Contact forces on a line: energy bounds for ABC with masses 4 : 3 : 1

Particles on a continuous line, at zero total momentum, have H = Σpᵢ²/2mᵢ − Σgᵢⱼ δ(xᵢ − xⱼ), with ħ = 1, masses m_A = 4, m_B = 3 and m_C = 1, and couplings g_AC = −1, g_BC = 4 and g_AB = 1, 2 or 5. Bound the bottom E of the spectrum of ABC, and test its stability.

Bounds given as decimals are rounded outwards (lower ones down, upper ones up), and decimal values of ε down. Percentages come from the printed numbers.

Pairs. If the kinetic energy is shared out as Σaᵢⱼpᵢⱼ², with pᵢⱼ conjugate to xᵢ − xⱼ, each attractive pair contributes at least −g²/4a. With μ the reduced mass, the naive a = 1/(4μ) drops the pairs' overall motion, and Hall and Post's a = (mᵢ + mⱼ)/(2μΣm) does not. Their optimized version also mixes spectators' momenta into each pᵢⱼ (particles are numbered alphabetically). Percentages are gaps to the best upper bound, relative to its size.
For g_AB = 1, the attractive pairs AB and BC get a = (7/48, 1/3) and E ≥ −12/7 − 12 = −96/7 (126%), or a = (49/192, 1/3) and E ≥ −48/49 − 12 = −636/49 (114%). With p₁₂ = (p₁ − p₂)/2 − (61/148)p₃ and p₂₃ = (p₂ − p₃)/2 + (17/60)p₁, the shares can be a = (0.2599, 0.6646), rounded down, and E ≥ −6.981 (15%).
For g_AB = 2, the attractive pairs AB and BC get a = (7/48, 1/3) and E ≥ −48/7 − 12 = −132/7 (134%), or a = (49/192, 1/3) and E ≥ −192/49 − 12 = −780/49 (97%). With p₁₂ = (p₁ − p₂)/2 − (11/40)p₃ and p₂₃ = (p₂ − p₃)/2 + (19/56)p₁, the shares can be a = (0.27477, 0.65267), rounded down, and E ≥ −9.769 (21%).
For g_AB = 5, the attractive pairs AB and BC get a = (7/48, 1/3) and E ≥ −300/7 − 12 = −384/7 (114%), or a = (49/192, 1/3) and E ≥ −1200/49 − 12 = −1788/49 (42%). With p₁₂ = (p₁ − p₂)/2 − (3/52)p₃ and p₂₃ = (p₂ − p₃)/2 + (79/181)p₁, the shares can be a = (0.2892, 0.6100), rounded down, and E ≥ −28.17 (9.9%).

Orderings. Cut space into the orderings of the particles, and split each contact's g into shares y and y′ for the two orderings that meet there. In one ordering, give the particles numbers u that step up by y from left to right. Completing the squares |∂ᵢΨ + 2mᵢuᵢΨ|², with Σmu shifted to 0, absorbs those shares and leaves the energy ε = −2[Σmu² − (Σmu)²/Σm], so E ≥ min ε. One choice is y = g/2. Another is Barta's, 2mᵢuᵢ = −∂ᵢ ln ψ for ψ = exp(−Σκᵢⱼ|xᵢ − xⱼ|) with κ = μg, and then ε is ψ's local energy. Mirror images are counted together.
For g_AB = 1, κ = 12/7 (AB), −4/5 (AC) and 3 (BC).
ordering | ε for y = g/2 | 2mu from ψ | its ε
ABC | −10 | −32/35, −9/7, 11/5 | −14/5
ACB | −10 | −32/35, −19/5, 33/7 | −386/35
BAC | −1 | −33/7, 88/35, 11/5 | −242/35
Halving is limited by ABC, where u = (0, 1/2, 5/2) and E ≥ −2[7 − 4²/8] = −10 (65%). Barta's choice is limited by ACB, and gives E ≥ −386/35 (82%).
For g_AB = 2, κ = 24/7 (AB), −4/5 (AC) and 3 (BC).
ordering | ε for y = g/2 | 2mu from ψ | its ε
ABC | −15 | −92/35, 3/7, 11/5 | −116/35
ACB | −10 | −92/35, −19/5, 45/7 | −524/35
BAC | −55/16 | −45/7, 148/35, 11/5 | −404/35
Halving is limited by ABC, where u = (0, 1, 3) and E ≥ −2[12 − 6²/8] = −15 (86%). Barta's choice is limited by ACB, and gives E ≥ −524/35 (86%).
For g_AB = 5, κ = 60/7 (AB), −4/5 (AC) and 3 (BC).
ordering | ε for y = g/2 | 2mu from ψ | its ε
ABC | −42 | −272/35, 39/7, 11/5 | −106/7
ACB | −10 | −272/35, −19/5, 81/7 | −1298/35
BAC | −22 | −81/7, 328/35, 11/5 | −250/7
Halving is limited by ABC, where u = (0, 5/2, 9/2) and E ≥ −2[39 − 12²/8] = −42 (64%). Barta's choice is limited by ACB, and gives E ≥ −1298/35 (45%).

Best shares. Maximizing min ε, with y + y′ ≥ g at each contact, is a convex problem, whose solution is rounded here. The last column compares its multipliers with the orderings' probabilities in the best one-term trial state, each rounded so that they add up to 1. For g_AB = 1:
ordering | y | ε | probability
ABC | −0.18, 1.97 | −6.212 | 0.447 / 0.510
ACB | −1.41, 2.03 | −6.232 | 0.434 / 0.435
BAC | 1.18, 0.41 | −6.242 | 0.119 / 0.055
So E ≥ −6.242, and with six decimals in y, E ≥ −6.225 (2.6%, 0.05 s).
For g_AB = 2:
ordering | y | ε | probability
ABC | 0.58, 1.71 | −8.447 | 0.400 / 0.500
ACB | −1.33, 2.29 | −8.467 | 0.311 / 0.241
BAC | 1.42, 0.33 | −8.455 | 0.289 / 0.259
So E ≥ −8.467, and with six decimals in y, E ≥ −8.456 (4.8%, 0.01 s).
For g_AB = 5:
ordering | y | ε | probability
ABC | 2.38, 0.6 | −26.15 | 0.420 / 0.489
ACB | −1.07, 3.4 | −26.11 | 0.151 / 0.120
BAC | 2.62, 0.07 | −26.03 | 0.429 / 0.391
So E ≥ −26.15, and with six decimals in y, E ≥ −26.09 (1.8%, 0.02 s).

Upper bounds. The state exp(−Σ c × gap between neighbours) is continuous if each rate c depends only on the two groups that the gap separates, and an ordering then has weight Π1/c, as does its mirror image.
For g_AB = 1, ψ has c = 32/35 (A|BC), 33/7 (B|AC) and 11/5 (C|AB), and the weighted mean of its ε gives E ≤ −5.592. Rates (0.37, 3.4, 2.9) give −6.002, and a sum of six such terms gives −6.070 (0.7 s).
For g_AB = 2, ψ has c = 92/35 (A|BC), 45/7 (B|AC) and 11/5 (C|AB), and the weighted mean of its ε gives E ≤ −7.513. Rates (3, 5.8, 2.8) give −7.900, and a sum of six such terms gives −8.065 (0.3 s).
For g_AB = 5, ψ has c = 272/35 (A|BC), 81/7 (B|AC) and 11/5 (C|AB), and the weighted mean of its ε gives E ≤ −24.80. Rates (8.8, 11, 2.7) give −25.37, and a sum of six such terms gives −25.64 (0.8 s).

Result. The same method bounds the fragments, whose energies are the break-up thresholds. For g_AB = 1, −6.225 ≤ E ≤ −6.070. The thresholds obey E(BC) ≥ −6, E(AB) ≥ −6/7 and E(AC) ≥ 0, so ABC is stable by at least 0.070. For g_AB = 2, −8.456 ≤ E ≤ −8.065. The thresholds obey E(BC) ≥ −6, E(AB) ≥ −24/7 and E(AC) ≥ 0, so ABC is stable by at least 2.0. For g_AB = 5, −26.09 ≤ E ≤ −25.64. The thresholds obey E(AB) ≥ −150/7, E(BC) ≥ −6 and E(AC) ≥ 0, so ABC is stable by at least 4.2.